Weighted Anderson clusters for a spin-(½, 1, 1, ½) Heisenberg strip with four sites, two triangles and one square per cell

Each cell n ∈ ℤ has spins aₙ, bₙ, cₙ and dₙ of lengths ½, 1, 1 and ½ (ħ = 1), and

H = Σₙ [aₙ·bₙ + cₙ·dₙ + aₙ·cₙ + bₙ·dₙ + bₙ·cₙ + cₙ·aₙ₊₁ + dₙ·bₙ₊₁].

Bound the ground-state energy per cell, e, by sharing each coupling among its copies in a finite cluster, equally and then optimally.

Gaps come from the printed, rounded bounds.

If the translates of K add up to H, then e is at least K's lowest level. All bounds are verified and rounded outwards. On the consecutive sites a₁, b₁, c₁, d₁, a₂, b₂ (written a₁…b₂), equal shares give

K = (1/2) (a₁·b₁ + a₂·b₂) + c₁·d₁ + a₁·c₁ + b₁·d₁ + b₁·c₁ + c₁·a₂ + d₁·b₂.

The sectors of K begin at −4.2273 for total spin ½ (13 multiplets), −3.931 for 3/2 (17), −2.445 for 5/2 (12), 0.203 for 7/2 (5) and 4 for 9/2 (1). So e ≥ −4.228.

The lowest multiplet has ⟨a₁·b₁⟩ = 0.14 and ⟨a₂·b₂⟩ = −0.77. To first order, moving part of a positive coupling to a copy with a higher mean raises the level. Optimizing and rounding gives

K = 0.75 a₁·b₁ + 0.25 a₂·b₂ + c₁·d₁ + a₁·c₁ + b₁·d₁ + b₁·c₁ + c₁·a₂ + d₁·b₂.

The sectors of K begin at −4.113 for total spin ½, −3.839 for 3/2, −2.390 for 5/2, 0.222 for 7/2 and 4 for 9/2. So e ≥ −4.113.

Matrix-product states of bond dimension χ give e ≤ −3.127 (χ = 2), −3.642 (χ = 4), −3.716 (χ = 8), −3.739 (χ = 16) and −3.741 (χ = 32 to 48). For 10 of the 20 clusters tried, picked by their results, the table has the lower bound with equal shares, that level's total spin, and the bound with optimized shares. A gap is the distance to −3.741 as a fraction of |e| ≈ 3.741.

cluster | spins | states | equal shares | total spin | gap | optimized | gap | time
d₁…a₃ | 6 | 144 | −4.314 | 0 | 15% | −4.314 | 15% | 0.02 s
a₁…b₂ | 6 | 216 | −4.228 | ½ | 13% | −4.113 | 9.9% | 0.03 s
c₁…d₂ | 6 | 216 | −4.228 | ½ | 13% | −4.113 | 9.9% | 0.03 s
b₁…c₂ | 6 | 324 | −3.985 | 0 | 6.5% | −3.985 | 6.5% | 0.01 s
a₁…c₂ | 7 | 648 | −4.111 | ½ | 9.9% | −3.922 | 4.8% | 0.06 s
b₁…a₃ | 8 | 1296 | −4.369 | 0 | 17% | −3.831 | 2.4% | 0.08 s
b₁…b₃ | 9 | 3888 | −4.289 | 0 | 15% | −3.811 | 1.9% | 0.3 s
b₁…c₃ | 10 | 11664 | −3.901 | 0 | 4.3% | −3.803 | 1.7% | 1 s
c₁…a₄ | 11 | 15552 | −3.990 | 0 | 6.7% | −3.781 | 1.1% | 1 s
d₁…b₄ | 11 | 15552 | −3.990 | 0 | 6.7% | −3.781 | 1.1% | 1 s

So −3.781 ≤ e ≤ −3.741. The lower bound comes from the row d₁…b₄, whose shares are listed below. Optimized, b₁…a₃ already beats the −3.901 of ten spins with equal shares. The cluster d₁…a₃, which cuts c₁·d₁, b₁·d₁, c₁·a₂ on the left and a₃·b₃, a₃·c₃, d₂·b₃ on the right, leaves an optimized gap of 0.573, which is 2.3 times the 0.244 of b₁…c₂, which cuts a₁·b₁, a₁·c₁, d₀·b₁ on the left and c₂·d₂, b₂·d₂, c₂·a₃ on the right.

On d₁…b₄, the rounded shares below, listed from left to right, prove e ≥ −3.781. At the optimum, some state of the lowest level gives all copies of a term one mean. The means are uncertified.

term | copies' means at equal shares | new shares | common mean at the optimum | trial state
aₙ·bₙ | 0.24, 0.09, −0.79 | 0.18, 0.85, −0.03 | −0.418 | −0.449
cₙ·dₙ | −0.17, −0.39 | 0.47, 0.53 | −0.391 | −0.449
aₙ·cₙ | −0.85, −0.52 | 0.23, 0.77 | −0.112 | −0.019
bₙ·dₙ | −0.31, −0.01 | 0.48, 0.52 | −0.134 | −0.019
bₙ·cₙ | −1.10, −1.31 | 0.36, 0.64 | −1.179 | −1.247
cₙ·aₙ₊₁ | −0.66, −0.62 | 0.73, 0.27 | −0.783 | −0.780
dₙ·bₙ₊₁ | −0.91, −0.78, −0.87 | 0.18, 0.61, 0.21 | −0.763 | −0.780

Periodic rings have the uncertified energies per cell −3.7459 for 2 cells (inside [−3.781, −3.741]) and −3.7299 for 3 (above).

With coupling J on dₙ·bₙ₊₁, the cluster a₁…b₂ has these rounded best shares. The upper bounds use χ ≤ 16.

J | equal-share bound | shares of aₙ·bₙ | e ≥ | e ≤
0.25 | −3.758 | 1, 0 | −3.609 | −3.305
0.5 | −3.860 | 0.75, 0.25 | −3.749 | −3.406
1.5 | −4.678 | 0.75, 0.25 | −4.549 | −4.158
2 | −5.152 | 0.75, 0.25 | −5.013 | −4.609